Raising a lower bound one operator at a time: 6 electrons in 5 orbitals of the molecule BClFH (SMILES FBCl)

The molecule BClFH (SMILES FBCl). Bond lengths in Å: B–Cl 1.69. We keep 6 electrons in 5 localized RHF/6-31G* orbitals, and freeze the other 26. Filled in the mean field: 1 = σ(B–Cl), 2 = p(F), 3 = p(Cl). Empty: 4 = p(B), 5 = σ*(B–Cl).

Let a_p and b_p remove an up and a down electron from orbital p, and E_pq = a_p†a_q + b_p†b_q. Then H = Σ h_pq E_pq + ½ Σ (pq|rs) (E_pq E_rs − δ_qr E_ps) is defined by these rounded integrals, with h_pq = h_qp and (pq|rs) = (qp|rs) = (rs|pq). Any others are set to zero. That can drop small repulsion integrals, apart from their mean field, which we add to h. With that and the rounding, this H is only a model of the active space. Energies are in millihartree.
h11 = −3031, h22 = −2480, h33 = −2318, h44 = −1887, h55 = −1906, h15 = 71, h23 = −20, h24 = 50, h34 = 14
(11|11) = 686, (11|22) = 270, (11|33) = 474, (11|44) = 394, (11|55) = 533, (22|22) = 835, (22|33) = 211, (22|44) = 385, (22|55) = 310, (33|33) = 502, (33|44) = 301, (33|55) = 396, (44|44) = 463, (44|55) = 408, (55|55) = 487
(13|13) = 54, (14|14) = 16, (15|15) = 103, (23|23) = 2, (24|24) = 56, (25|25) = 3, (34|34) = 36, (35|35) = 19, (45|45) = 33
(11|15) = −34, (11|23) = 5, (11|24) = 30, (11|34) = −9, (22|15) = 47, (22|23) = −12, (22|24) = −141, (22|34) = 39, (33|15) = −74, (33|23) = −3, (33|24) = 19, (33|34) = −60, (44|15) = 64, (44|23) = 8, (44|24) = 21, (44|34) = 46, (55|15) = 16, (55|23) = 5, (55|24) = 25, (55|34) = 7
(12|13) = 3, (12|14) = 3, (12|45) = 5, (13|14) = 8, (13|25) = 4, (13|35) = −18, (13|45) = 25, (14|25) = 4, (14|35) = 10, (14|45) = 19, (15|23) = 6, (15|24) = 7, (15|34) = 45, (23|24) = 7, (23|34) = 5, (24|34) = 4, (25|45) = 6, (35|45) = 3

E₀ is the lowest energy of this finite-basis H for 6 electrons with total spin 0. ⟨H⟩ is linear in the moments γ_pq = ⟨E_pq⟩ and Γ(pq|rs) = ⟨E_pq E_rs⟩ − δ_qr γ_ps, the spin-free one- and two-electron reduced density matrices (RDMs). As H is real, we can take the state to be real, with γ_pq = γ_qp and Γ(pq|rs) = Γ(rs|pq) = Γ(qp|sr). Minimizing ⟨H⟩ over all values of the moments that meet a chosen set of necessary conditions is a semidefinite program, and gives a lower bound (the variational 2-RDM method, or bootstrap).

Our operators are the excitations E_pq, the triplet excitations M_pq = √6 b_p†a_q, the singlet pairs S_pq = b_q a_p + b_p a_q, the triplet pairs T_pq = √6 a_q a_p, the hole pairs S† and T†, and c_p = √2 a_p and c†. The square roots only clear fractions. Averaging a state over all directions of its spin leaves γ and Γ unchanged, so we always do so, for trial states too. Then γ and Γ determine the averages of our operators' products. Normal ordering gives
⟨E_pq†E_rs⟩ = δ_pr γ_qs + Γ(qp|rs)
⟨M_pq†M_rs⟩ = 3δ_pr γ_qs − Γ(qp|rs) − 2Γ(qs|rp)
⟨S_pq†S_rs⟩ = Γ(pr|qs) + Γ(ps|qr)
⟨T_pq†T_rs⟩ = Γ(pr|qs) − Γ(ps|qr)
For holes, add 2δ_pq w_rs + 2δ_rs w_pq − δ_ps w_rq − δ_rq w_ps to each Γ(pq|rs), where w = δ − γ.

The N-representability conditions that we impose are:
- Sum rules, two for the number of electrons and one for the total spin: Σ γ_pp = 6, Σ_r Γ(pq|rr) = 5γ_pq and Σ_r Γ(pr|rq) = −γ_pq.
- Box bounds: 0 ≤ γ_pp ≤ 2, 0 ≤ Γ(pp|qq) ≤ 4, and any other γ is within ±1 and Γ within ±2.
- ⟨A†A⟩ ≥ 0 for each single operator A above.
- The square O†O has ⟨O†O⟩ ≥ 0 for every real combination O of the operators in a chosen basis, so that their moment matrix ⟨A†B⟩ is positive semidefinite. It has a block for each type of operator, and the constant 1 counts as type E. Complete blocks give the P (S, T), Q (S†, T†) and G (E, M) conditions.

This H is small enough to diagonalize, so we do that first. To make a trial state, we take the main kets of the exact lowest state, and optimize and round their amplitudes. This trial state, which we don't normalize, gives an upper bound. In its kets, pq creates the singlet pair a_p†b_q† + a_q†b_p†, and pp creates a_p†b_p†.
ψ = 500|11 22 33⟩ − 25|22 33 55⟩ − 19|11 33 44⟩ − 17|11 22 44⟩ + 11|11 22 34⟩ − 11|15 22 34⟩ − 6|11 22 55⟩ + 5|11 24 33⟩ + 4|13 22 45⟩ − 4|22 33 44⟩ + 3|15 22 44⟩ + 2|12 33 45⟩
Its energy is U ≈ −9940.423, and its correlation energy, counted from its first ket, is 13.4. The orbitals hold 1.99, 2.00, 1.99, 0.01 and 0.01 electrons. By the gap we mean U minus the lower bound, and by a gain or loss a rise or fall of the lower bound. We also solve with complete blocks beforehand, and use that bound and E₀ to judge our progress and decide when to stop.

We start with the operators that act only within orbitals {1, 2, 4, 5} or {3}:
Complete blocks: c, c†
Block E: all but E13, E23, E31, E32, E34, E35, E43 and E53
Block M: all but M13, M23, M31, M32, M34, M35, M43 and M53
Block S: all but S13, S23, S34 and S35
Block S†: all but S13†, S23†, S34† and S35†
Block T: all but T13, T23, T34 and T35
Block T†: all but T13†, T23†, T34† and T35†
The bound is then −11544.

At each step we look for single operators or small groups that would rule out the current minimizer, and shortlist them, mainly by cheap estimates that use ψ. We try each candidate by solving again, and keep the one that raises the bound most per operator. Those that we show or work through are picked afterwards: the winner, and a sample that favours large gains and violations. Choices are made before rounding, and ties or very near ties are broken arbitrarily. Gains, losses and computed bounds follow from the rounded gaps, so a very small gain or loss shows as zero. Moments, matrix entries, weights and other diagnostics are each rounded from unrounded values, so they can disagree in the last digits, or show as zero when small. Numbers are computed in floating point unless they are called proved. Proved bounds are rounded outwards, and the windows between them come from the printed numbers, as do percentages. By the minimizer we mean the optimal moments, taken near their analytic centre if they aren't unique.

The dual solution is a certificate: it writes ⟨H⟩ as the bound plus nonnegative terms, such as weighted squares. A term's slack is its value in ψ, so the slacks add up to the gap and show where the bound, or ψ, falls short. In a tight certificate, an operator's square can therefore have a large weight only if the operator nearly annihilates ψ. A certificate's split into squares isn't unique, so squares that we quote in different places can come from different splits. In tables, O combines the new operators, and perhaps some already in the basis, so that its square has a negative average at the minimizer.

Step 1. The gap is 1604. We try 34 candidates, and show 10.
Terms with most slack, taking at most one from each block: 148(2 − Γ(33|34)) has 290; 90(2 + Γ(15|43)) has 181.
The off-diagonal moments that lower the minimizer's energy most, relative to ψ, are Γ(33|34) = 2 (0.04 in ψ; coefficient −120 in ⟨H⟩, counting every term with this moment), Γ(34|44) = −2 (0.00 in ψ; coefficient 92 in ⟨H⟩) and Γ(15|43) = −2 (0.01 in ψ; coefficient 90 in ⟨H⟩).
add | O | ⟨O†O⟩ | in ψ | gain
E13 | E13 + 0.7 E14 + 0.7 E25 | −5.9 | 0.01 | 290
E23 | E15 + E23 | −4.0 | 0.02 | 198
E34 | E34 − 0.7 E11 + 0.7 E22 | −5.6 | 0.02 | 998
M32 | M22 + M32 | −12 | <0.1 | 233
M34 | M33 + M34 | −13 | <0.1 | 696
M35 | M14 − M35 | −12 | <0.1 | 311
M53 | M14 + M45 − M53 | −18 | 5.6 | 194
S34 | S15 + S34 | −8.0 | 0.01 | 560
S34† | S33† − S34† | −8.8 | <0.01 | 610
T35† | T25† + T35† | −1.9 | 0.03 | 14
We keep E34, which moves an electron from p(B) to p(Cl). Since E34 puts an electron into the nearly full p(Cl), it nearly annihilates ψ, and its square averages to only 0.010 there. The new certificate has E34 in the square of E34 − 0.58 E33 + 0.25 E15 + 1.68 + …, with weight 183, and its cross terms with E34 supply all of the coefficient 90 of Γ(15|43) in ⟨H⟩.

Step 2. The gap is 606. We try 31 candidates, and show 7.
Slack in each block or other part of the certificate, leaving out any that rounds to zero: box bounds 588, E 16, M 1, S 1.
Terms with most slack: 50(2 + Γ(13|54)) has 100; 50(2 + Γ(13|45)) has 100; 34(2 − Γ(22|23)) has 68.
Off the diagonal, the energy is lowered most by Γ(13|54) = −2 (0.00 in ψ; coefficient 50 in ⟨H⟩), Γ(13|45) = −2 (−0.01 in ψ; coefficient 50 in ⟨H⟩), Γ(22|23) = 2 (0.00 in ψ; coefficient −24 in ⟨H⟩) and Γ(14|35) = −2 (0.03 in ψ; coefficient 20 in ⟨H⟩).
The minimizer has Γ(12|31) = −2 (0.00 in ψ; coefficient 6 in ⟨H⟩), Γ(13|45) = −2 (−0.01 in ψ; coefficient 50 in ⟨H⟩), γ11 = 2.00, γ55 = 0.00, Γ(12|21) = −1.99, Γ(12|45) = 0.00, Γ(13|31) = −1.92 and Γ(45|54) = 0.00. For O = E31 + 0.7 E21 + 0.7 E45,
⟨O†O⟩ = [γ11 + Γ(13|31)] + 0.49[γ11 + Γ(12|21)] + 0.49[γ55 + Γ(45|54)] + 1.4Γ(12|31) + 1.4Γ(13|45) + 0.98Γ(12|45) = 0.08 + 0.00 + 0.00 − 2.80 − 2.80 + 0.00 = −5.52, against less than 0.01 in ψ.
Adding E31 would constrain Γ(13|54), Γ(13|45), Γ(13|14), Γ(13|25) and 4 more, whose box-bound terms have slack 100 + 100 + 32 + 16 + 44 = 292. It gains 318.
Other candidates:
add | O | ⟨O†O⟩ | in ψ | gain
E13 | E13 + 0.7 E12 + 0.7 E14 | −5.7 | 0.01 | 322
M13 | M13 − M21 | −12 | <0.1 | 249
M31 | M12 − M31 | −12 | <0.1 | 250
M32 | M22 + M32 | −12 | <0.1 | 167
S34 | S15 + S34 | −7.9 | 0.01 | 161
S34† | S15† + S34† | −7.9 | 0.01 | 164
We keep E13, which moves an electron from p(Cl) to σ(B–Cl). Since E13 puts an electron into the nearly full σ(B–Cl), it nearly annihilates ψ, and its square averages to only 0.0080 there. The new certificate has E13 in the square of E13 + 0.15 E45 + 0.15 E54 + 0.06 E12 + …, with weight 172, and its cross terms with E13 supply all of the coefficient 50 of Γ(13|54) in ⟨H⟩.

Step 3. The gap is 283.9. We try 30 candidates, and show 13.
Slack by part: box bounds 265, E 17, S 1, S† 1.
Terms with most slack: 20(2 + Γ(14|35)) has 41; 20(2 + Γ(14|53)) has 40.
(a) The minimizer has Γ(23|42) = −1.96 (−0.04 in ψ; coefficient 14 in ⟨H⟩), γ33 = 1.93, γ34 = −0.04, γ44 = 0.07, Γ(23|32) = −1.93 and Γ(24|42) = −0.07. For O = E23 + E24,
⟨O†O⟩ = [γ33 + Γ(23|32)] + [γ44 + Γ(24|42)] + 2[γ34 + Γ(23|42)] = 0.00 + 0.00 − 4.00 = −4.00, against 0.01 in ψ.
Adding E23 would constrain Γ(22|23), Γ(23|24), Γ(15|32), Γ(15|23) and Γ(23|44), whose box-bound terms have slack 36 + 28 + 24 + 24 + 12 = 124. It gains 169.3.
(b) The minimizer has Γ(35|45) = −2 (0.00 in ψ; coefficient 6 in ⟨H⟩), γ55 = 0.01, Γ(33|55) = 0.01, Γ(35|53) = −0.01, Γ(44|55) = 0.01 and Γ(45|54) = 0.00. For O = M45 − 0.6 M53,
⟨O†O⟩ = [3γ55 − 2Γ(44|55) − Γ(45|54)] + 0.36[3γ33 − 2Γ(33|55) − Γ(35|53)] + 3.6Γ(35|45) = 0.01 + 2.08 − 7.20 = −5.11, against 2.2 in ψ.
Adding M53 would constrain Γ(14|35), Γ(14|53), Γ(25|53), Γ(15|32) and 2 more, whose box-bound terms have slack 41 + 40 + 32 + 24 + 28 = 165. It gains 85.7.
(c) The minimizer has Γ(22|23) = 2 (0.00 in ψ; coefficient −24 in ⟨H⟩), γ22 = 2.00, Γ(22|22) = 2.00 and Γ(22|33) = 3.85. For O = M22 + M32,
⟨O†O⟩ = [3γ22 − 3Γ(22|22)] + [3γ22 − 2Γ(22|33) − Γ(23|32)] − 6Γ(22|23) = 0.00 + 0.23 − 12.00 = −11.77, against less than 0.1 in ψ.
Adding M32 would constrain Γ(22|23), Γ(25|53), Γ(23|24), Γ(15|32) and 2 more, whose box-bound terms have slack 36 + 32 + 28 + 24 + 36 = 156. It gains 136.7.
Gains from other candidates: E32 → 166.7; E35 → 139.4; E53 → 90.9; M23 → 141.9; M34 → 70.7; S23 → 32.5; S34 → 92.1; S13† → 46.9; T13 → 23.1; T34† → 51.7.
We keep E23, which moves an electron from p(Cl) to p(F).

Step 4. The gap is 114.6. We try 28 candidates, and show 10.
Slack by part: box bounds 93, E 20, M 1, S† 1.
Terms with most slack: 20(2 + Γ(14|35)) has 41; 20(2 + Γ(14|53)) has 40.
(a) The minimizer has Γ(35|45) = −2 (0.00 in ψ; coefficient 6 in ⟨H⟩), γ44 = 0.08, γ55 = 0.01, Γ(33|55) = 0.01, Γ(35|53) = −0.01, Γ(44|55) = 0.01 and Γ(45|54) = 0.00. For O = M35 − M54,
⟨O†O⟩ = [3γ55 − 2Γ(33|55) − Γ(35|53)] + [3γ44 − 2Γ(44|55) − Γ(45|54)] + 6Γ(35|45) = 0.02 + 0.22 − 12.00 = −11.76, against less than 0.1 in ψ.
Adding M35 would constrain Γ(14|35), Γ(14|53) and Γ(35|45), whose box-bound terms have slack 41 + 40 + 12 = 93. It gains 102.4.
(b) The minimizer has Γ(14|35) = −2 (0.03 in ψ; coefficient 20 in ⟨H⟩). For A = T13† and B = T45†,
⟨A†A⟩ = 6 − 3γ11 − 3γ33 + Γ(11|33) − Γ(13|31) = 0
⟨A†B⟩ = Γ(14|35) − Γ(15|34) = −1.53, ⟨B†B⟩ = 6 − 3γ44 − 3γ55 + Γ(44|55) − Γ(45|54) = 5.74
So O = A + 0.2B has ⟨O†O⟩ = −0.38, against 0.29 in ψ.
Adding T13† would constrain Γ(14|35), whose box-bound term has slack 41. It gains 25.0.
(c) The minimizer has Γ(33|44) = 0.08, Γ(34|43) = 0.06 and Γ(55|55) = 0.01. For O = S34 + S55,
⟨O†O⟩ = [Γ(33|44) + Γ(34|43)] + 2Γ(55|55) + 4Γ(35|45) = 0.14 + 0.02 − 8.00 = −7.84, against 0.02 in ψ.
Adding S34 would constrain Γ(14|53) and Γ(35|45), whose box-bound terms have slack 40 + 12 = 52. It gains 54.3.
Gains from other candidates: E35 → 93.1; M31 → 40.0; M53 → 59.4; S13† → 47.1; S34† → 54.2; T13 → 21.8; T34† → 41.3.
We keep M35, which moves an electron from σ*(B–Cl) to p(Cl) and flips its spin. To see why M35 and M41 go together, note that M35|15 22 34⟩ = −M41|11 22 33⟩ and M35|13 22 45⟩ = M41|11 22 33⟩. In ψ, |15 22 34⟩, |13 22 45⟩ and |11 22 33⟩ have amplitudes −11, 4 and 500, so they cancel in M35 − 0.03 M41. Its square averages to 0.0011 in ψ, against 0.0064 for M35 alone. The new certificate has M35 in the square of M35 − 0.19 M45 − 0.06 M14 − 0.06 M41 + …, with weight 160, and its cross terms with M35 supply all of the coefficient 20 of Γ(14|35) in ⟨H⟩.

If a square averages to −v at the minimizer, forcing it up to zero should raise the bound by about kv²/2, where k is its stiffness. A new operator often gains more than that, since it allows other squares too. One extra solve gives the stiffness of every square: 1/k = gᵀ(∇²Φ)⁻¹g, where g is the gradient of that average with respect to the independent moments, and Φ = −μ Σ log det is the interior-point solver's barrier, summed over the blocks and scalar inequalities, at the central path's point with μ = gap/200. These estimates can be a poor guide, so we leave them out at steps where box bounds account for much of the gap.

Step 5. The gap is 12.24. We try 26 candidates, and show 9.
Terms with most slack: the square of E34 + 0.83 E15 − 0.74 E55 + 1.87 + … with weight 129 has 4.5; the square of M35 − 0.19 M45 − 0.06 M41 − 0.06 M14 + … with weight 159 has 1.3.
(a) The minimizer has Γ(15|34) = −0.25 (−0.10 in ψ; coefficient 90 in ⟨H⟩), γ33 = 1.97, γ55 = 0.013, Γ(15|51) = −0.002 and Γ(34|43) = 0.01. For O = E15 + 0.1 E43,
⟨O†O⟩ = [γ55 + Γ(15|51)] + 0.01[γ33 + Γ(34|43)] + 0.2Γ(15|34) = 0.011 + 0.020 − 0.050 = −0.019, against 0.010 in ψ.
Adding E43 would give the enlarged matrix the lowest eigenvalue −0.042, whose eigenvector's square has stiffness 2600, which suggests a gain of 2.3. It gains 5.13.
(b) The minimizer has Γ(34|44) = −0.022 (−0.002 in ψ; coefficient 92 in ⟨H⟩), Γ(33|44) = 0.029 (0.010 in ψ), γ44 = 0.034, Γ(34|43) = 0.011 and Γ(44|44) = 0.015. For O = M34 − 0.8 M44,
⟨O†O⟩ = [3γ44 − 2Γ(33|44) − Γ(34|43)] + 0.64[3γ44 − 3Γ(44|44)] + 4.8Γ(34|44) = 0.033 + 0.036 − 0.106 = −0.037, against 0.0054 in ψ.
Adding M34 would give eigenvalue −0.040 and stiffness 270, so we expect 0.22. It gains 0.74.
Gains from other candidates: E31 → 1.63; M13 → 1.06; M31 → 1.96; M32 → 1.26; S34 → 1.70; S34† → 2.46; T13† → 0.34.
We keep E43, which moves an electron from p(Cl) to p(B). Note that E15|15 22 34⟩ = 2 E43|11 22 33⟩ and E15|13 22 45⟩ = −E43|11 22 33⟩. In ψ, |15 22 34⟩, |13 22 45⟩ and |11 22 33⟩ have amplitudes −11, 4 and 500, so they cancel in E15 + 0.052 E43. Its square averages to 0.0052 in ψ, against 0.010 for E15 alone.

Step 6. The gap is 7.11. We try 23 candidates, and show 9.
Terms with most slack: the square of E13 + 0.33 E14 + 0.21 E54 + 0.1 E12 + … with weight 114 has 2.0; the square of M35 − 0.21 M45 − 0.07 M41 − 0.06 M14 + … with weight 153 has 1.4.
(a) The minimizer has Γ(13|14) = −0.13 (0.00 in ψ; coefficient 16 in ⟨H⟩) and Γ(14|35) = −0.22 (0.03 in ψ; coefficient 20 in ⟨H⟩). For A = M13, B = M35 and C = M41,
⟨A†A⟩ = 3γ33 − 2Γ(11|33) − Γ(13|31) = 0.015
⟨A†B⟩ = −3Γ(13|53) = −0.002, ⟨B†B⟩ = 3γ55 − 2Γ(33|55) − Γ(35|53) = 0.03
⟨A†C⟩ = −3Γ(13|14) = 0.38, ⟨B†C⟩ = −Γ(14|35) − 2Γ(15|34) = 0.40, ⟨C†C⟩ = 3γ11 − 2Γ(11|44) − Γ(14|41) = 5.94
So O = A + 0.8B − 0.1C has ⟨O†O⟩ = −0.050, against 0.054 in ψ.
Adding M13 would give eigenvalue −0.042 and stiffness 820, so we expect 0.72. It gains 1.10.
(b) The minimizer has Γ(14|35) = −0.22 (0.03 in ψ; coefficient 20 in ⟨H⟩). For A = M34, B = M15 and C = M51,
⟨A†A⟩ = 3γ44 − 2Γ(33|44) − Γ(34|43) = 0.012
⟨A†B⟩ = −2Γ(13|45) − Γ(15|43) = −0.003, ⟨B†B⟩ = 3γ55 − 2Γ(11|55) − Γ(15|51) = 0.02
⟨A†C⟩ = −2Γ(14|35) − Γ(15|34) = 0.54, ⟨B†C⟩ = −3Γ(15|15) = 0.37, ⟨C†C⟩ = 3γ11 − 2Γ(11|55) − Γ(15|51) = 5.95
So O = A + 0.6B − 0.1C has ⟨O†O⟩ = −0.077, against 0.032 in ψ.
Adding M34 would give eigenvalue −0.072 and stiffness 400, so we expect 1.0. It gains 2.87.
Gains from other candidates: E31 → 1.82; E35 → 2.01; M31 → 2.02; M43 → 1.62; S13 → 1.53; S34† → 2.00; S35† → 1.08.
We keep M34, which moves an electron from p(B) to p(Cl) and flips its spin.

Step 7. The gap is 4.24. We try 23 candidates, and show 10.
Slack by part: single operators 0.17, E 2.84, M 0.85, S 0.08, S† 0.26, T† 0.04.
Terms with most slack: the square of E13 + 0.56 E54 + 0.31 E14 + 0.06 E12 + … with weight 175 has 1.6; the square of M15 − 0.93 M55 + 0.89 M34 − 0.59 M11 + … with weight 48 has 0.5.
(a) The minimizer has Γ(23|24) = −0.06 (0.00 in ψ; coefficient 14 in ⟨H⟩) and Γ(13|14) = −0.08 (0.00 in ψ; coefficient 16 in ⟨H⟩). For A = S34, B = S44, C = S22 and D = S11,
⟨A†A⟩ = Γ(33|44) + Γ(34|43) = 0.013
⟨A†B⟩ = 2Γ(34|44) = −0.0050, ⟨B†B⟩ = 2Γ(44|44) = 0.017
⟨A†C⟩ = 2Γ(23|24) = −0.115, ⟨B†C⟩ = 2Γ(24|24) = −0.196, ⟨C†C⟩ = 2Γ(22|22) = 3.98
⟨A†D⟩ = 2Γ(13|14) = −0.157, ⟨B†D⟩ = 2Γ(14|14) = −0.079, ⟨C†D⟩ = 2Γ(12|12) = 0.00, ⟨D†D⟩ = 2Γ(11|11) = 3.98
So O = A + 0.9B + 0.1C + 0.06D has ⟨O†O⟩ = −0.014, against 0.036 in ψ.
Adding S34 would give eigenvalue −0.012 and stiffness 2600, so we expect 0.19. It gains 0.28.
(b) The minimizer has Γ(13|14) = −0.08 (0.00 in ψ; coefficient 16 in ⟨H⟩), γ11 = 1.99, γ44 = 0.01, Γ(13|31) = −1.98 and Γ(14|41) = −0.01. For O = E14 + E31,
⟨O†O⟩ = [γ44 + Γ(14|41)] + [γ11 + Γ(13|31)] + 2Γ(13|14) = 0.000 + 0.010 − 0.160 = −0.150, against 0.008 in ψ.
Adding E31 would give eigenvalue −0.10 and stiffness 320, so we expect 1.6. It gains 1.43.
(c) The minimizer has Γ(25|53) = −0.015 (0.000 in ψ; coefficient 0 in ⟨H⟩). For A = S35 and B = S25,
⟨A†A⟩ = Γ(33|55) + Γ(35|53) = 0.0039
⟨A†B⟩ = Γ(23|55) + Γ(25|53) = −0.0094, ⟨B†B⟩ = Γ(22|55) + Γ(25|52) = 0.008
So O = A + 0.8B has ⟨O†O⟩ = −0.0060, against 0.010 in ψ.
Adding S35 would give eigenvalue −0.0075 and stiffness 3100, so we expect 0.09. It gains 0.14.
Gains from other candidates: E32 → 0.53; M13 → 0.21; M31 → 1.20; M32 → 1.02; S34† → 1.06; S35† → 0.64; T13† → 0.10.
We keep E31, which moves an electron from σ(B–Cl) to p(Cl).

Step 8. The gap is 2.810. We try 21 candidates, and show 8.
Slack by part: single operators 0.11, E 1.30, M 0.99, S 0.14, S† 0.22, T† 0.05.
Terms with most slack: the square of E23 + 0.87 E24 + 0.47 E34 − 0.55 + … with weight 111 has 0.7; the square of M55 − 0.96 M34 + 0.9 M11 − 0.88 M15 + … with weight 46 has 0.6; the square of S33† − 0.43 S24† + 0.31 S11† − 0.15 S15† + … with weight 59 has 0.17.
(a) The minimizer has Γ(23|24) = −0.059 (0.00 in ψ; coefficient 14 in ⟨H⟩), γ22 = 1.99, γ44 = 0.01, Γ(23|32) = −1.98 and Γ(24|42) = −0.01. For O = E24 + E32,
⟨O†O⟩ = [γ44 + Γ(24|42)] + [γ22 + Γ(23|32)] + 2Γ(23|24) = 0.000 + 0.010 − 0.118 = −0.108, against 0.013 in ψ.
Adding E32 would give eigenvalue −0.067 and stiffness 290, so we expect 0.65. It gains 0.631.
(b) The minimizer has γ22 = 1.995, γ33 = 1.99, Γ(22|22) = 1.99, Γ(33|44) = 0.01 and Γ(34|43) = 0.00. For O = S22† + S34†,
⟨O†O⟩ = [4 − 4γ22 + 2Γ(22|22)] + [2 − γ33 − γ44 + Γ(33|44) + Γ(34|43)] + 4Γ(23|24) = 0.00 + 0.01 − 0.24 = −0.23, against 0.020 in ψ.
Adding S34† would give eigenvalue −0.12 and stiffness 50, so we expect 0.36. It gains 0.414.
(c) The minimizer has Γ(14|35) = −0.08 (0.03 in ψ; coefficient 20 in ⟨H⟩). For A = M15, B = M34, C = M43 and D = M51,
⟨A†A⟩ = 3γ55 − 2Γ(11|55) − Γ(15|51) = 0.017
⟨A†B⟩ = −2Γ(13|45) − Γ(15|43) = 0.011, ⟨B†B⟩ = 3γ44 − 2Γ(33|44) − Γ(34|43) = 0.015
⟨A†C⟩ = −2Γ(14|35) − Γ(15|34) = 0.27, ⟨B†C⟩ = −3Γ(34|34) = 0.24, ⟨C†C⟩ = 3γ33 − 2Γ(33|44) − Γ(34|43) = 5.95
⟨A†D⟩ = −3Γ(15|15) = 0.29, ⟨B†D⟩ = −2Γ(14|35) − Γ(15|34) = 0.27, ⟨C†D⟩ = −2Γ(13|45) − Γ(15|43) = 0.01, ⟨D†D⟩ = 3γ11 − 2Γ(11|55) − Γ(15|51) = 5.96
So O = A + 0.9B − 0.1C − 0.1D has ⟨O†O⟩ = −0.036, against 0.034 in ψ.
Adding M43 would give eigenvalue −0.023 and stiffness 1800, so we expect 0.48. It gains 0.751.
Gains from other candidates: E35 → 0.351; E53 → 0.223; M32 → 0.687; S13† → 0.675; T35† → 0.274.
We keep M43, which moves an electron from p(Cl) to p(B) and flips its spin. Note that M34|11 22 44⟩ = −M43|11 22 33⟩. These kets have amplitudes −17 and 500 in ψ, so they cancel in M34 − 0.034 M43. Its square averages to 0.00083 in ψ, against 0.0077 for M34 alone. The new certificate has M43 in the square of M15 − 0.92 M55 − 0.79 M11 + 0.72 M34 − 0.03 M43 + …, with weight 56, and its cross terms with M43 supply 7.4 of the coefficient 20 of Γ(14|35) in ⟨H⟩.

Step 9. The gap is 2.059. We try 22 candidates, and show 9.
Slack by part: single operators 0.13, E 1.17, M 0.31, S 0.10, S† 0.29, T† 0.06.
Terms with most slack: the square of E23 + 0.91 E24 + 0.5 E34 − 0.47 + … with weight 114 has 0.7; the square of S33† − 0.36 S24† − 0.19 S22† − 0.13 S15† + … with weight 65 has 0.17.
Off the diagonal, the energy is lowered most by Γ(22|24) = 0.026 (0.020 in ψ; coefficient −282 in ⟨H⟩), Γ(35|35) = −0.07 (−0.02 in ψ; coefficient 19 in ⟨H⟩) and Γ(23|24) = −0.05 (0.00 in ψ; coefficient 14 in ⟨H⟩).
add | lowest eigenvector of the enlarged matrix | eigenvalue −v | eigenvector's square in ψ | k | kv²/2 | gain
E32 | 0.7 E32 + 0.6 E24 + 0.4 E15 + 0.04 E42 + … | −0.060 | 0.0029 | 270 | 0.49 | 0.501
E35 | 0.7 E35 + 0.6 E25 + 0.2 E21 − 0.2 E12 + … | −0.010 | 0.0011 | 1300 | 0.065 | 0.138
M32 | 0.7 M24 − 0.7 M32 + 0.2 M15 + 0.06 M55 + … | −0.16 | 0.009 | 25 | 0.32 | 0.583
S34 | 0.8 S44 + 0.6 S34 − 0.3 S55 − 0.08 S24 + … | −0.0050 | 0.0043 | 9700 | 0.12 | 0.165
S13† | 0.9 S13† + 0.3 S12† + 0.3 S25† + 0.06 S45† + … | −0.0059 | 0.0011 | 9100 | 0.16 | 0.187
S23† | 0.7 S23† − 0.5 S22† − 0.5 S33† − 0.1 S24† + … | −0.0038 | 0.00060 | 7900 | 0.057 | 0.094
S34† | 0.7 S22† + 0.7 S34† + 0.05 S44† + … | −0.11 | 0.003 | 52 | 0.31 | 0.411
S35† | 0.7 S35† + 0.7 S12† + 0.2 S25† − 0.04 S14† + … | −0.032 | 0.0014 | 260 | 0.13 | 0.197
T34† | 0.7 T34† + 0.6 T15† + 0.4 T24† | −0.0076 | 0.00012 | 2800 | 0.081 | 0.121
We keep M32, which moves an electron from p(F) to p(Cl) and flips its spin. The new certificate has M32 in the square of M55 + 0.81 M15 + 0.8 M11 + 0.32 M24 − 0.3 M32 + …, with weight 20, and its cross terms with M32 supply 12 of the coefficient 14 of Γ(23|24) in ⟨H⟩.

Step 10. The gap is 1.476. We try 19 candidates, and show 10.
(a) The minimizer has Γ(14|53) = 0.003 (−0.001 in ψ; coefficient 20 in ⟨H⟩) and Γ(35|53) = −0.0103 (−0.0075 in ψ; coefficient 19 in ⟨H⟩). For A = E35 and B = E14,
⟨A†A⟩ = γ55 + Γ(35|53) = 0
⟨A†B⟩ = Γ(14|53) = 0.0032, ⟨B†B⟩ = γ44 + Γ(14|41) = 0.0012
So O = A − 0.8B has ⟨O†O⟩ = −0.0044, against 0.0020 in ψ.
Adding E35 would give eigenvalue −0.0041 and stiffness 4900, so we expect 0.041. It gains 0.122.
(b) The minimizer has Γ(35|35) = −0.08 (−0.02 in ψ; coefficient 19 in ⟨H⟩) and Γ(33|55) = 0.0161 (0.0129 in ψ). For A = M35, B = M41 and C = M53,
⟨A†A⟩ = 3γ55 − 2Γ(33|55) − Γ(35|53) = 0.009
⟨A†B⟩ = −Γ(14|35) − 2Γ(15|34) = 0.23, ⟨B†B⟩ = 3γ11 − 2Γ(11|44) − Γ(14|41) = 5.95
⟨A†C⟩ = −3Γ(35|35) = 0.23, ⟨B†C⟩ = −2Γ(13|54) − Γ(14|53) = 0.01, ⟨C†C⟩ = 3γ33 − 2Γ(33|55) − Γ(35|53) = 5.96
So O = A − 0.04B − 0.04C has ⟨O†O⟩ = −0.0087, against 0.0056 in ψ.
Adding M53 would give eigenvalue −0.014 and stiffness 1800, so we expect 0.18. It gains 0.227.
(c) The minimizer has Γ(14|35) = 0.000 (0.027 in ψ; coefficient 20 in ⟨H⟩) and Γ(45|54) = −0.0021 (0.0000 in ψ; coefficient 33 in ⟨H⟩). For A = S45, B = S13 and C = S12,
⟨A†A⟩ = Γ(44|55) + Γ(45|54) = 0.00623
⟨A†B⟩ = Γ(14|35) + Γ(15|34) = −0.1149, ⟨B†B⟩ = Γ(11|33) + Γ(13|31) = 1.99
⟨A†C⟩ = Γ(14|25) + Γ(15|24) = −0.026, ⟨B†C⟩ = Γ(11|23) + Γ(12|31) = 0.00, ⟨C†C⟩ = Γ(11|22) + Γ(12|21) = 1.99
So O = A + 0.06B + 0.01C has ⟨O†O⟩ = −0.00072, against 0.0011 in ψ.
Adding S13 would give eigenvalue −0.00078 and stiffness 14000, so we expect 0.004. It gains 0.006.
Gains from other candidates: E32 → 0.015; M23 → 0.048; M31 → 0.042; S13† → 0.170; S35† → 0.003; T13† → 0.079; T34† → 0.133.
We keep M53, which moves an electron from p(Cl) to σ*(B–Cl) and flips its spin. The new certificate has M53 in the square of M35 − 0.17 M14 + 0.07 M54 − 0.024 M53 + …, with weight 56, and its cross terms with M53 supply 8.0 of the coefficient 19 of Γ(35|35) in ⟨H⟩.

Step 11. The gap is 1.249. We try 16 candidates, and show 10.
Terms with most slack: the square of E14 + 0.62 E45 + 0.56 E21 + 0.37 E31 + … with weight 79 has 0.17; the square of M54 + 0.83 M45 − 0.27 M35 − 0.07 M25 + … with weight 5.7 has 0.14; the square of E35 with weight 105 has 0.08.
(a) The minimizer has Γ(15|23) = −0.0022 (0.0002 in ψ; coefficient 12 in ⟨H⟩) and Γ(35|53) = −0.0100 (−0.0075 in ψ; coefficient 19 in ⟨H⟩). For A = S35†, B = S12† and C = S45†,
⟨A†A⟩ = 2 − γ33 − γ55 + Γ(33|55) + Γ(35|53) = 0.0012
⟨A†B⟩ = Γ(13|25) + Γ(15|23) = −0.0019, ⟨B†B⟩ = 2 − γ11 − γ22 + Γ(11|22) + Γ(12|21) = 0.0020
⟨A†C⟩ = −γ34 + Γ(34|55) + Γ(35|54) = −0.043, ⟨B†C⟩ = Γ(14|25) + Γ(15|24) = −0.027, ⟨C†C⟩ = 2 − γ44 − γ55 + Γ(44|55) + Γ(45|54) = 1.99
So O = A + 0.8B + 0.03C has ⟨O†O⟩ = −0.0026, against 0.0029 in ψ.
Adding S35† would give eigenvalue −0.0024 and stiffness 7200, so we expect 0.021. It gains 0.059.
(b) The minimizer has Γ(14|53) = −0.0028 (−0.0006 in ψ; coefficient 20 in ⟨H⟩) and Γ(35|53) = −0.0100 (−0.0075 in ψ; coefficient 19 in ⟨H⟩). For A = E35 and B = E14,
⟨A†A⟩ = γ55 + Γ(35|53) = 0
⟨A†B⟩ = Γ(14|53) = −0.0028, ⟨B†B⟩ = γ44 + Γ(14|41) = 0.0010
So O = A + 0.8B has ⟨O†O⟩ = −0.0038, against 0.00025 in ψ.
Adding E35 would give eigenvalue −0.0041 and stiffness 7100, so we expect 0.060. It gains 0.158.
Gains from other candidates: M13 → 0.023; M23 → 0.045; M31 → 0.019; S34 → 0.044; S23† → 0.016; S34† → 0.091; T23† → 0.005; T35† → 0.140.
We keep E35, which moves an electron from σ*(B–Cl) to p(Cl). Note that E35|15 22 34⟩ = −E41|11 22 33⟩ and E35|13 22 45⟩ = −E41|11 22 33⟩. In ψ, |15 22 34⟩, |13 22 45⟩ and |11 22 33⟩ have amplitudes −11, 4 and 500, so they cancel in E35 − 0.014 E41. Its square averages to 0.00036 in ψ, against 0.00074 for E35 alone. The new certificate has E35 in the square of E35 + 0.19 E54 − 0.18 E45 + 0.11 E14 + …, with weight 117.

Step 12. The gap is 1.091. We try 16 candidates, and show 10.
(a) The minimizer has Γ(35|53) = −0.0093 (−0.0075 in ψ; coefficient 19 in ⟨H⟩), Γ(35|35) = −0.052 (−0.024 in ψ; coefficient 19 in ⟨H⟩), γ33 = 1.99 and γ55 = 0.0098. For O = E35 + 0.03 E53,
⟨O†O⟩ = [γ55 + Γ(35|53)] + 0.0009[γ33 + Γ(35|53)] + 0.06Γ(35|35) = 0.00050 + 0.00178 − 0.00312 = −0.00084, against 0.0011 in ψ.
Adding E53 would give eigenvalue −0.0017 and stiffness 110000, so we expect 0.16. It gains 0.143.
(b) The minimizer has γ23 = −0.0022 (−0.0007 in ψ; coefficient −40 in ⟨H⟩) and Γ(22|23) = 0.0001 (−0.0007 in ψ; coefficient −24 in ⟨H⟩). For A = S22†, B = S23† and C = S44†,
⟨A†A⟩ = 4 − 4γ22 + 2Γ(22|22) = 0.0065
⟨A†B⟩ = −2γ23 + 2Γ(22|23) = 0.0045, ⟨B†B⟩ = 2 − γ22 − γ33 + Γ(22|33) + Γ(23|32) = 0.001
⟨A†C⟩ = 2Γ(24|24) = −0.160, ⟨B†C⟩ = 2Γ(24|34) = −0.01, ⟨C†C⟩ = 4 − 4γ44 + 2Γ(44|44) = 3.97
So O = A − 0.8B + 0.04C has ⟨O†O⟩ = −0.0059, against 0.00003 in ψ.
Adding S23† would give eigenvalue −0.0034 and stiffness 5900, so we expect 0.034. It gains 0.056.
(c) The minimizer has Γ(11|23) = −0.006 (−0.001 in ψ; coefficient 10 in ⟨H⟩) and Γ(44|55) = 0.009 (0.003 in ψ). For A = M21, B = M31 and C = M45,
⟨A†A⟩ = 3γ11 − 2Γ(11|22) − Γ(12|21) = 0.006
⟨A†B⟩ = −2Γ(11|23) − Γ(12|31) = 0.0094, ⟨B†B⟩ = 3γ11 − 2Γ(11|33) − Γ(13|31) = 0.014
⟨A†C⟩ = −Γ(12|45) − 2Γ(15|42) = −0.0006, ⟨B†C⟩ = −Γ(13|45) − 2Γ(15|43) = −0.0120, ⟨C†C⟩ = 3γ55 − 2Γ(44|55) − Γ(45|54) = 0.013
So O = A − B − 0.7C has ⟨O†O⟩ = −0.0084, against 0.014 in ψ.
Adding M31 would give eigenvalue −0.0051 and stiffness 2400, so we expect 0.031. It gains 0.053.
Gains from other candidates: M13 → 0.053; M13 and M31 → 0.206; M23 → 0.060; S34 → 0.021; S34† → 0.108; T13† → 0.008; T34† → 0.409.
We keep T34†, which puts a triplet pair into p(Cl) and p(B).

With 12 operators added, the bound is −9941.105 and the gap is 0.682. We stop here, because little is left to gain in this way.

To judge what completing one block would gain, we can add up kv²/2 over the negative eigenvectors that it would have at the last minimizer:
block | lowest eigenvalue | Σ kv²/2 | gain
E | −0.0010 | 0.027 | 0.046
M | −0.0064 | 0.044 | 0.079
S | −0.0011 | 0.021 | 0.032
S† | −0.0046 | 0.087 | 0.162
T | 0.0022 | 0 | 0.000
T† | −0.0024 | 0.055 | 0.083
Completing every block, which gives all of P, Q and G, would leave a gap of 0.414. Adding the T1 and T2 conditions as well, ⟨O†O + OO†⟩ ≥ 0 for every cubic O, would leave 0.111.

The sum-of-squares certificate for the conditions that we chose, rounded to rational numbers and verified in exact arithmetic, proves E₀ ≥ −9941.105. These are some of its main squares:
weight | operator | slack
455 | E15 − 0.24 E33 − 0.21 E55 + 0.83 + … | 0.09
207 | S22† − 0.35 S24† + 0.04 S44† + … | 0.01
124 | E34 − 0.28 E33 − 0.23 E11 + 0.99 + … | 0.05
102 | E31 + 0.96 E45 − 0.23 E13 − 0.23 E54 + … | 0.09
86 | M15 + 0.45 M34 − 0.27 M55 + 0.15 M24 + … | 0.03
66 | S11† + 0.38 S33† − 0.19 S15† + 0.06 S55† + … | 0.03
Note that S22†|11 33 44⟩ = S44†|11 22 33⟩. These kets have amplitudes −19 and 500 in ψ, so they cancel in S22† + 0.038 S44†. Its square averages to 0.000015 in ψ, against 0.0057 for S22† alone.

With the trial state, we have proved −9941.105 ≤ E₀ ≤ −9940.422, a window of 0.683, or 5.1% of ψ's correlation energy. Our earlier diagonalization gave E₀ ≈ −9940.534, so the lower bound is off by 0.571 and the upper by 0.112.